Four spins coupled to two boson modes

X and Z are Pauli matrices, a string is a product of them, and a₁ and a₂ annihilate bosons. Enclose the lowest eigenvalue E₀ of
  (a) H = −4X₁ − 2X₂ − 3X₃ − 3X₄ + a₁†a₁ + (a₁ + a₁†)(2Z₁ + Z₂ + Z₃ + Z₄) + 4a₂†a₂ + (a₂ + a₂†)(2Z₁ − Z₃ − Z₄)
  (b) H = −4X₁ − 4X₂ − 4X₃ − 3X₄ + 4a₁†a₁ + (a₁ + a₁†)(Z₁ + 2Z₂ + Z₃ + 2Z₄) + a₂†a₂ + (a₂ + a₂†)(−Z₁ + 2Z₃ + 2Z₄)
  (c) H = −4X₁ − 2X₂ − 2X₃ − 3X₄ + 4a₁†a₁ + (a₁ + a₁†)(Z₁ + Z₂ + Z₃ + 2Z₄) + a₂†a₂ + (a₂ + a₂†)(Z₁ + 2Z₃ + Z₄)

Bounds are rounded outwards (lower ones down, upper ones up). Percentages come from the rounded numbers as printed.

(a) A mode of frequency ω that couples to a spin operator Q has ωa†a + (a + a†)Q = ω(a + Q/ω)†(a + Q/ω) − Q²/ω. The first term is nonnegative, and is dropped. Here Q²/ω is
  (2Z₁ + Z₂ + Z₃ + Z₄)²/1 = 7 + 4Z₁Z₂ + 4Z₁Z₃ + 4Z₁Z₄ + 2Z₂Z₃ + 2Z₂Z₄ + 2Z₃Z₄, for a₁
  (2Z₁ − Z₃ − Z₄)²/4 = 3/2 − Z₁Z₃ − Z₁Z₄ + (1/2)Z₃Z₄, for a₂
so H ≥ −17/2 + K, with K = −4X₁ − 2X₂ − 3X₃ − 3X₄ − 4Z₁Z₂ − 3Z₁Z₃ − 3Z₁Z₄ − 2Z₂Z₃ − 2Z₂Z₄ − (5/2)Z₃Z₄. On any set of mutually anticommuting strings P, Σ⟨P⟩² ≤ 1, because the operator Σ⟨P⟩P has the mean Σ⟨P⟩² and squares to that same number. These inequalities can be added with weights. The weighted sets
  8 × {X₁, Z₁Z₂}
  3 × {X₁, Z₁Z₃}
  3 × {X₃, Z₁Z₃}
  4 × {X₂, Z₂Z₃}
  6 × {X₄, Z₁Z₄}
  2 × {X₂, Z₂Z₄}
  2 × {X₄, Z₂Z₄}
  5 × {X₃, Z₃Z₄}
add up to 11⟨X₁⟩² + 6⟨X₂⟩² + 8⟨X₃⟩² + 8⟨X₄⟩² + 8⟨Z₁Z₂⟩² + 6⟨Z₁Z₃⟩² + 6⟨Z₁Z₄⟩² + 4⟨Z₂Z₃⟩² + 4⟨Z₂Z₄⟩² + 5⟨Z₃Z₄⟩² ≤ 33. By Cauchy–Schwarz, with each squared coupling divided by its coefficient in that sum,
  ⟨K⟩² ≤ 33·(16/11 + 4/6 + 9/8 + 9/8 + 16/8 + 9/6 + 9/6 + 4/4 + 4/4 + (25/4)/5) = 833/2,
so E₀ ≥ −17/2 − 7√34/2 ≥ −28.9084.

For an upper bound, give the spins (⟨Z⟩, ⟨X⟩) = (−0.96, 0.28), (−0.96, 0.28), (−0.96, 0.28), (−0.96, 0.28), so that ⟨Q⟩ is −4.8 for a₁ and 0 for a₂. A coherent state with a = −⟨Q⟩/ω adds −⟨Q⟩²/ω, and ⟨H⟩ = −4·0.28 − 2·0.28 − 3·0.28 − 3·0.28 − 23.04 = −26.4.

Hence −28.9084 ≤ E₀ ≤ −26.4, a gap of 9.5% of the trial energy's depth below the mean over all spin states with no bosons (at 0).

(b) Here Q²/ω is
  (Z₁ + 2Z₂ + Z₃ + 2Z₄)²/4 = 5/2 + Z₁Z₂ + (1/2)Z₁Z₃ + Z₁Z₄ + Z₂Z₃ + 2Z₂Z₄ + Z₃Z₄, for a₁
  (−Z₁ + 2Z₃ + 2Z₄)²/1 = 9 − 4Z₁Z₃ − 4Z₁Z₄ + 8Z₃Z₄, for a₂
so H ≥ −23/2 + K, with K = −4X₁ − 4X₂ − 4X₃ − 3X₄ − Z₁Z₂ + (7/2)Z₁Z₃ + 3Z₁Z₄ − Z₂Z₃ − 2Z₂Z₄ − 9Z₃Z₄. The weighted sets
  1 × {X₂, Z₁Z₂}
  3 × {X₁, Z₁Z₃}
  1 × {X₂, Z₂Z₃}
  2 × {X₁, Z₁Z₄}
  1 × {X₄, Z₁Z₄}
  2 × {X₂, Z₂Z₄}
  5 × {X₃, Z₃Z₄}
  3 × {X₄, Z₃Z₄}
add up to 5⟨X₁⟩² + 4⟨X₂⟩² + 5⟨X₃⟩² + 4⟨X₄⟩² + ⟨Z₁Z₂⟩² + 3⟨Z₁Z₃⟩² + 3⟨Z₁Z₄⟩² + ⟨Z₂Z₃⟩² + 2⟨Z₂Z₄⟩² + 8⟨Z₃Z₄⟩² ≤ 18. By Cauchy–Schwarz,
  ⟨K⟩² ≤ 18·(16/5 + 16/4 + 16/5 + 9/4 + 1 + (49/4)/3 + 9/3 + 1 + 4/2 + 81/8) = 12189/20,
so E₀ ≥ −36.1871.

For an upper bound, give the spins (⟨Z⟩, ⟨X⟩) = (0.8, 0.6), (−0.6, 0.8), (−0.96, 0.28), (−1, 0), so that ⟨Q⟩ is −3.36 for a₁ and −4.72 for a₂. Then ⟨H⟩ = −4·0.6 − 4·0.8 − 4·0.28 − 0.25·11.2896 − 22.2784 = −31.8208.

Hence −36.1871 ≤ E₀ ≤ −31.8208, a gap of 14% of the trial energy's depth below the mean over all spin states with no bosons (at 0).

(c) Here Q²/ω is
  (Z₁ + Z₂ + Z₃ + 2Z₄)²/4 = 7/4 + (1/2)Z₁Z₂ + (1/2)Z₁Z₃ + Z₁Z₄ + (1/2)Z₂Z₃ + Z₂Z₄ + Z₃Z₄, for a₁
  (Z₁ + 2Z₃ + Z₄)²/1 = 6 + 4Z₁Z₃ + 2Z₁Z₄ + 4Z₃Z₄, for a₂
so H ≥ −31/4 + K, with K = −4X₁ − 2X₂ − 2X₃ − 3X₄ − (1/2)Z₁Z₂ − (9/2)Z₁Z₃ − 3Z₁Z₄ − (1/2)Z₂Z₃ − Z₂Z₄ − 5Z₃Z₄. The weighted sets
  1 × {X₂, Z₁Z₂}
  8 × {X₁, Z₁Z₃}
  1 × {X₂, Z₂Z₃}
  2 × {X₁, Z₁Z₄}
  3 × {X₄, Z₁Z₄}
  2 × {X₂, Z₂Z₄}
  5 × {X₃, Z₃Z₄}
  4 × {X₄, Z₃Z₄}
add up to 10⟨X₁⟩² + 4⟨X₂⟩² + 5⟨X₃⟩² + 7⟨X₄⟩² + ⟨Z₁Z₂⟩² + 8⟨Z₁Z₃⟩² + 5⟨Z₁Z₄⟩² + ⟨Z₂Z₃⟩² + 2⟨Z₂Z₄⟩² + 9⟨Z₃Z₄⟩² ≤ 26. By Cauchy–Schwarz,
  ⟨K⟩² ≤ 26·(16/10 + 4/4 + 4/5 + 9/7 + (1/4)/1 + (81/4)/8 + 9/5 + (1/4)/1 + 1/2 + 25/9) = 1676623/5040,
so E₀ ≥ −25.9891.

For an upper bound, give the spins (⟨Z⟩, ⟨X⟩) = (−0.96, 0.28), (−0.8, 0.6), (−1, 0), (−0.96, 0.28), so that ⟨Q⟩ is −4.68 for a₁ and −3.92 for a₂. Then ⟨H⟩ = −4·0.28 − 2·0.6 − 3·0.28 − 0.25·21.9024 − 15.3664 = −24.002.

Hence −25.9891 ≤ E₀ ≤ −24.002, a gap of 8.3% of the trial energy's depth below the mean over all spin states with no bosons (at 0).